Boundary terms in a cluster bound for the pair-hopping model on the zigzag ladder at n = 1

Spin-½ electrons move on an infinite one-dimensional lattice. The bonds are of two types:
  α (first neighbours): j–(j+1), with t = 1, W = 0.5
  β (second neighbours): j–(j+2), with t = 0.5, W = 0.12
Each site has four bonds.

  H = Σ_bonds [−t T_ij − W P_ij] + Σ_sites U d_i,

with T_ij = Σ_σ (c†_iσ c_jσ + h.c.), n_i = n_i↑ + n_i↓, d_i = n_i↑ n_i↓ and P_ij = c†_i↑ c†_i↓ c_j↓ c_j↑ + h.c. Here U = 4. There is n = 1 electron per site, and e is the ground-state energy per site.

Take 4 consecutive sites, numbered 1 to 4. Which equalities between the means of equivalent operators raise its lower bound on e most, starting from equal weights?

Bounds are rounded outwards (lower ones down, upper ones up). Gaps and percentages come from the printed numbers.

Averaging a ground state over the lattice's symmetries keeps its energy and gives equivalent terms equal means. So if a cluster operator h has the same total coefficient, for each type of term, as one cell of H − μ Σ n_i, then e − μ = ⟨h⟩, which is at least the lowest level λ of h over all sectors of particle number and Sᶻ. Each bound has its own best μ, and a cluster's means refer to a mixture of the lowest states of h with the right density. The cluster has the bonds α 12 23 34, β 13 24. Equal weights give
  h = −(1/3)(T_12 + T_23 + T_34) − 0.25(T_13 + T_24) + (d_1 + d_2 + d_3 + d_4) − (1/6)(P_12 + P_23 + P_34) − 0.06(P_13 + P_24) − μ[0.25(n_1 + n_2 + n_3 + n_4)],
and e ≥ −0.8717 at μ ≈ 3.61. The largest sector has 36 states. Some of the means that should agree are (uncertified)
  d_1 0.147, d_2 0.120;
  T_12 1.542, T_23 0.799;
  P_12 0.194, P_23 0.080;
  n_1 1.056, n_2 0.945.

Upper bounds come from trial states. Uncorrelated sites, filled at random so as to minimize just the on-site terms, have energy 0. A Hartree–Fock state in a doubled cell (local spins up to 0.36, hardly any net spin) gives e ≤ −0.5206. Matrix-product states of bond dimension 16, 40 and 100 give e ≤ −0.6215, −0.6237 and −0.6239. A gap is the distance from a lower bound to −0.6239, relative to the energy 0.6239 gained over the uncorrelated sites.

If operators F and G are equivalent in the lattice, a multiple of F − G may be added to h, and the best one forces ⟨F⟩ = ⟨G⟩. Below, operators are averaged over the permutations generated by (1 4)(2 3). We write S_i for the spin at i, X_ij = Σ_σ (c†_iσ c_jσ + h.c.) n_i,−σ, Y_ij = Σ_σ (c†_iσ c_jσ + h.c.)(n_i,−σ − n_j,−σ)², S_ij = ½ c†_i σ c_j + h.c. (σ being the Pauli matrices) and R_kij = c†_k↑ c†_k↓ (c_i↓ c_j↑ + c_j↓ c_i↑) + h.c. For the five types of operator whose means disagree most, among simple ones on up to three orbitals, imposing just the most violated relation gives
  Y_12 − Y_23, with mean 0.853: e ≥ −0.8435;
  T_12 − T_23, with mean 0.743: e ≥ −0.8473;
  n_2 T_34 − n_1 T_23, with mean 0.637: e ≥ −0.8593;
  X_12 − X_23, with mean 0.482: e ≥ −0.8185;
  S_2·S_3 − S_1·S_2, with mean 0.356: e ≥ −0.8441.
Each step below makes such trials and keeps the best, reoptimizing all coefficients.
step | F | G | ⟨F⟩, ⟨G⟩ before | both after | lower bound | its rise as a share of the starting gap
1 | X_12 | X_23 | 0.876, 0.394 | 0.640 | −0.8185 | 21%
2 | n_1 n_2 | n_2 n_3 | 0.876, 0.738 | 0.867 | −0.8129 | 2.3%
3 | n_1 d_2 | n_2 d_1 | 0.087, 0.014 | 0.062 | −0.7633 | 20%
4 | X_13 | X_24 | 0.171, 0.069 | 0.097 | −0.7536 | 3.9%
5 | Y_12 | Y_23 | 0.976, 0.881 | 0.996 | −0.7475 | 2.5%
6 | n_1 d_3 | n_2 d_4 | 0.127, 0.105 | 0.119 | −0.7412 | 2.5%
7 | R_234 | R_123 | 0.034, −0.025 | 0.006 | −0.7384 | 1.1%
8 | S_1·S_23 | S_2·S_34 | −0.0001, −0.010 | −0.0003 | −0.7381 | 0.1%
9 | S_2·S_3 | S_1·S_2 | −0.326, −0.330 | −0.328 | −0.7380 | 0.04%

At step 3 the largest mismatch, 0.129 between n_1 S_2·S_3 and n_2 S_3·S_4, would have gained 0.0069, against 0.0496 for the one kept. Steps 1, 2, 3, 4, 5, 6, 7, 8 and 9 bring in operators that h did not contain. Rounded to three decimals, the final certificate, at μ = 2.426, adds to h
  0.337(X_12 − X_23) + 0.376(n_1 n_2 − n_2 n_3) + 0.762(n_1 d_2 − n_2 d_1) + 0.228(X_13 − X_24) + 0.078(Y_12 − Y_23) + 0.613(n_1 d_3 − n_2 d_4) + 0.064(R_234 − R_123) + 0.089(S_1·S_23 − S_2·S_34) + 0.046(S_2·S_3 − S_1·S_2).
With 0, 1, 2, … electrons the lowest levels are about 0.00, −1.38, −2.90, −3.164, −3.164, −3.139, −3.164, −2.23, −0.85. The proved minimum gives e ≥ −3.1641 + 2.426 = −0.7381. A separate certificate, not shown, has less rounded coefficients, and its own minimum over all particle numbers gives −0.7380.

Optimizing the weights of H's terms imposes 4 relations and gives −0.7386. Whole families add to that:
family | more relations | lower bound | share of that gap closed
+ X_ij | 3 | −0.7380 | 0.5%
+ n_i d_j | 3 | −0.7380 | 0.5%
+ R_kij | 1 | −0.7380 | 0.5%
+ d_i d_j | 1 | −0.7384 | 0.2%
+ n_i n_j | 1 | −0.7385 | 0.1%
+ the families on up to two orbitals together | 10 | −0.7380 | 0.5%
+ the families on up to three orbitals together | 16 | −0.7380 | 0.5%
The single families' largest mismatches at the optimized weights are X_12 0.612 against X_21 0.597; n_1 d_2 0.073 against n_2 d_1 0.069; R_123 0.018 against R_234 −0.006; d_1 d_2 0.004 against d_2 d_3 0.003; n_2 n_3 0.876 against n_1 n_2 0.875.
The families S_k·S_ij, n_k S_i·S_j, d_k S_i·S_j, S_i·S_j, Y_ij, n_k T_ij and d_k T_ij, with seven relations in all, gain next to nothing alone and have no row. The last row took <0.1 s from a warm start, and the nine chosen relations reach 100% of its gain over their starting point.

The gap 0.1141 of the best bound splits among the terms of H by the difference of their uncertified means:
term | coefficient per site | mean in the bound | in the best trial state | part of the gap
d_i | 4 | 0.1337 | 0.1105 | −0.093
T_ij on α bonds | −1 | 1.2093 | 1.0069 | 0.202
P_ij on α bonds | −0.5 | 0.1288 | 0.0963 | 0.016
T_ij on β bonds | −0.5 | 0.0000 | 0.0229 | −0.011
P_ij on β bonds | −0.12 | −0.0092 | −0.0061 | −0.0004

Result: −0.7380 ≤ e ≤ −0.6239, a gap of 18%. The lower bound comes from the separate certificate for step 9. The best mean-field energy found, −0.5206, is too high by 0.1033 to 0.2174.